Seven quantum particles joined as a network of 10 bonds: bounds from springs

Seven distinguishable particles of mass 1, except that numbers 5 and 6 have mass 10, move in the one-dimensional continuum at zero total momentum. They are bonded along 12, 13, 14, 15, 16, 17, 23, 24, 34, 56, and H = Σpᵢ²/2mᵢ + Σ_bonds v(r), with ħ = 1. Bound the ground-state energy E for v = √r and v = r⁶.

Bounds are rounded outwards (lower ones down, upper ones up), and the constants in their formulas in the safe direction; error margins can move even an exact value by one in its last digit. Percentages come from the printed numbers.

If the kinetic energy is at least Σap², with each p conjugate to its bond, then E is at least the sum of the lowest levels e(a) of ap² + v. The naive split divides each particle's 1/2m equally among its bonds. Any springs kr²/2 on the bonds give a split that wastes nothing: if their ground state has ⟨r²⟩ = (1/2)D on a bond, then a = kD²/2 and p = Σₗ⟨rₗ·r⟩pₗ/⟨r²⟩ (optimized Hall–Post). In the tables D, a and e are rounded down in turn, and sums count each bond of a row. For k = 1 the normal modes' z = ω² solve (10z − 3)(z − 1)(z − 4)²(10z² − 71z + 25) = 0, and are 0.300, 0.372, 1, 4, 4, 6.73, so Σω = ΣD ≈ 8.75.
bonds | naive a | D | a
12, 13, 14 | 1/12 + 1/6 = 1/4 | 0.9302 | 0.4326
15, 16 | 1/12 + 1/40 = 13/120 | 0.6658 | 0.2216
17 | 1/12 + 1/2 = 7/12 | 1.2635 | 0.7982
23, 24, 34 | 1/6 + 1/6 = 1/3 | 0.9999 | 0.4999
56 | 1/40 + 1/40 = 1/20 | 0.3651 | 0.0666

For v = √r, scaling gives e(a) ≥ 1.05961 a^(1/5). The best springs obey k ∝ 1/D^(3/4), solved by iteration (0.05 s) and rounded.
bond | naive e | e at k = 1 | tuned k | D | a | e
12 (×3) | 0.8030 | 0.8961 | 0.36 | 1.5512 | 0.4331 | 0.8963
15 (×2) | 0.6793 | 0.7838 | 0.53 | 0.9266 | 0.2275 | 0.7880
17 | 0.9513 | 1.0129 | 0.26 | 2.4148 | 0.7580 | 1.0024
23 (×3) | 0.8505 | 0.9224 | 0.33 | 1.7213 | 0.4888 | 0.9182
56 | 0.5820 | 0.6163 | 1 | 0.3976 | 0.0790 | 0.6377
Summing over bonds gives E ≥ 7.8524 (naive), 8.6523 (k = 1) and 8.6596 (tuned k). Parabolas α + 2.3 kr²/2 that touch v lie above it, so envelope theory gives Σα + (1/2)Σω ≤ 6.1316 + 2.6937 × √2.3, and E ≤ 10.2168. A Gaussian with variances sD has ⟨H⟩ ≤ 0.67341/s + 8.8691 s^(1/4), so E ≤ 8.7354 at s = 0.385. Write it as exp(−ρ²/4s). Any function of this hyperradius ρ sees at most −0.44894∇² + 5.8512 √ρ in 6 dimensions, the operator that reproduces those terms, so E ≤ 8.7134.
Thus 8.6596 ≤ E ≤ 8.7134. Relative to the best upper bound, the three splits fall short by 9.9%, 0.70% and 0.62%, and the envelope misses by 17%. Tuning the springs closes 12% of the gap left at k = 1.

For v = r⁶, scaling gives e(a) ≥ 1.1448 a^(3/4). The best springs obey k ∝ D², solved by iteration (0.05 s) and rounded.
bond | naive e | e at k = 1 | tuned k | D | a | e
12 (×3) | 0.4047 | 0.6106 | 0.72 | 1.0916 | 0.4289 | 0.6067
15 (×2) | 0.2161 | 0.3697 | 0.51 | 0.9266 | 0.2189 | 0.3663
17 | 0.7641 | 0.9667 | 1 | 1.2915 | 0.8339 | 0.9989
23 (×3) | 0.5022 | 0.6806 | 0.78 | 1.1433 | 0.5097 | 0.6905
56 | 0.1210 | 0.1500 | 0.24 | 0.6356 | 0.0484 | 0.1181
Summing over bonds gives E ≥ 4.0380 (naive), 5.7297 (k = 1) and 5.7412 (tuned k). Parabolas α + 1.58 kr²/2 that touch v lie below it, so envelope theory gives Σα + (1/2)Σω ≥ −1.5528 + 3.7112 × √1.58, and E ≥ 3.1121. A Gaussian with variances sD has ⟨H⟩ ≤ 0.92783/s + 185.84 s³, so E ≤ 6.1250 at s = 0.202. Functions of its hyperradius see at most −0.61856∇² + 0.38717 ρ⁶ in 6 dimensions, so E ≤ 5.9542.
Thus 5.7412 ≤ E ≤ 5.9542. Relative to the best upper bound, the three splits fall short by 32%, 3.8% and 3.6%, and the envelope misses by 48%. Tuning the springs closes 5% of the gap left at k = 1.